The ground-state spin of Fe₇ as a sulfide-bridged vertex-sharing double cubane

Sites 1, 2, 5, 6 are Fe²⁺ (s = 2); sites 3, 4, 7 are Fe³⁺ (s = 5/2). H = Σ J Sᵢ·Sⱼ over 12 bonds (model values, cm⁻¹):
J = 200 on 1–3, 1–4, 2–3, 2–4, 3–4, 4–5, 4–6, 4–7, 5–7, 6–7
J = 100 on 1–2, 5–6
Without diagonalizing, which total spin from 1/2 to 31/2 has the least energy E(S)? M is the total Sᶻ.

Bounds are rounded outwards (lower ones down, upper ones up). Differences and the percentage come from the printed bounds.

Lieb–Mattis fails on the loop 1–2–3–1, with its 3 antiferromagnetic bonds. A best collinear state turns 3, 4, 7 down and frustrates 1–2, 3–4, 4–7, 5–6, for an energy −11300 + 2×3300 = −4700 and |M| = 1/2.

S(A) sums the spins on the sites A, and a ⊗ b → c gives the sizes of two spins and of their sum. In a coupled state Sᵢ acts as gᵢS(A) (projection theorem), with g = 1 at first. Joining A to B adds the energy K times the product S(A)·S(B), where K = Σ J gᵢgⱼ over the bonds between them:
  Align S(1,2) to 4: g = 1/2, inner bonds 100×4 = 400.
  Align S(5,6) to 4: g = 1/2, inner bonds 100×4 = 400.
  S(1,2) with S₃, 4 ⊗ 5/2 → 3/2: product (3.75 − 20 − 8.75)/2 = −12.5, K = 2×200×(1/2) = 200, energy −2500; g scales by (20 − 12.5)/3.75 = 2 and −1.
  S(5,6) with S₇, 4 ⊗ 5/2 → 3/2: product (3.75 − 20 − 8.75)/2 = −12.5, K = 2×200×(1/2) = 200, energy −2500; g scales by (20 − 12.5)/3.75 = 2 and −1.
  S(1,2,3) with S(5,6,7), 3/2 ⊗ 3/2 → 3: product (12 − 3.75 − 3.75)/2 = 2.25, K = 0, energy 0; g scales by 1/2 and 1/2.
  S(1,2,3,5,6,7) with S₄, 3 ⊗ 5/2 → 1/2: product (0.75 − 12 − 8.75)/2 = −10, K = 4×200×(1/2) + 2×200×(−1/2) = 200, energy −2000.
So min E ≤ 2×400 − 2×2500 − 2000 = −6200, with S = 1/2. DMRG finds nothing lower, which leaves E(1/2) ≤ −6200. Any sector with a lower bound above that is out.

Split H − 400M into solvable pieces, whose minima add up to a lower bound. M′ is a piece's own M:
  −100 S₁·S₂ is least at 2 ⊗ 2 → 4: 100×(−4) = −400; likewise S₅·S₆
  100 S(1,2,3,4)² − 400M′ is least at spin 1: 100×2 − 400×1 = −200; likewise S(4,5,6,7)²
Bonds in several pieces get their full J: 200 − 100 = 100 on 1–2 (and bonds equivalent by symmetry). The pieces' fields total 400 on 1, 2, 3, 5, 6, 7; 2×400 = 800 on 4. The field in excess on single spins costs at most 400×(5/2) = 1000. Subtract the squares' s(s+1) terms, 5900. The sum is −2×400 − 2×200 − 1000 − 5900 = −8100, so at M = S, E(S) ≥ −8100 + 400S. That reaches −6200 at S ≈ 4.75, and excludes S ≥ 11/2.

A moment bound minimizes ⟨H⟩ requiring only ⟨O†O⟩ ≥ 0 for spin polynomials O of a given degree (at degree 3, scalars and vectors on connected sites), and that S² acts as S(S+1) in the moments used. Optimality adds two facts about a sector's lowest state: ⟨[H, Sᵢ·Sⱼ×Sₖ]⟩ = 0, and ⟨[O, [H, O]]⟩ ≥ 0 for O = Σ c Sᵢ·Sⱼ. Certified bounds on E(S) (costs are for S = 1/2), with a dash where one wasn't run:
S | multiplets | degree 1 (7 moments, <0.1 s) ≥ | degree 2 (61, <0.1 s) ≥ | + optimality (61, 0.1 s) ≥ | + degree 3 (240, 0.6 s) ≥ | trial ≤
1/2 | 674 | −6858.9 | −6200.1 | −6200.1 | −6200.1 | −6200.0
3/2 | 1250 | −7047.9 | −6255.5 | −6255.5 | −6250.1 | −6199.9
5/2 | 1650 | −7100.1 | −6206.7 | −6206.6 | −6200.1 | −6199.9
7/2 | 1835 | −7049.0 | −6057.3 | – | – | –
9/2 | 1812 | −6896.7 | −5807.6 | – | – | –
The spins not listed are already excluded.

Degree 1 removes none; degree 2 removes S = 7/2 and 9/2; optimality removes none; degree 3 removes none. E(1/2) is enclosed to 0.1 cm⁻¹ (0.0016% of 6200). The bounds don't decide among S = 1/2, 3/2 and 5/2. The trial energy for S = 3/2 is within 0.1 cm⁻¹ of that for 1/2, and E(3/2) is enclosed to 50.2.

Uncertified, symmetrized ⟨Sᵢ·Sⱼ⟩ at S = 1/2 in the last relaxation (trial state in brackets), for one bond of each symmetry class: 4.00 (4.00) on 1–2, −6.25 (−6.25) on 1–3, −5.00 (−5.00) on 1–4, 5.00 (5.00) on 3–4.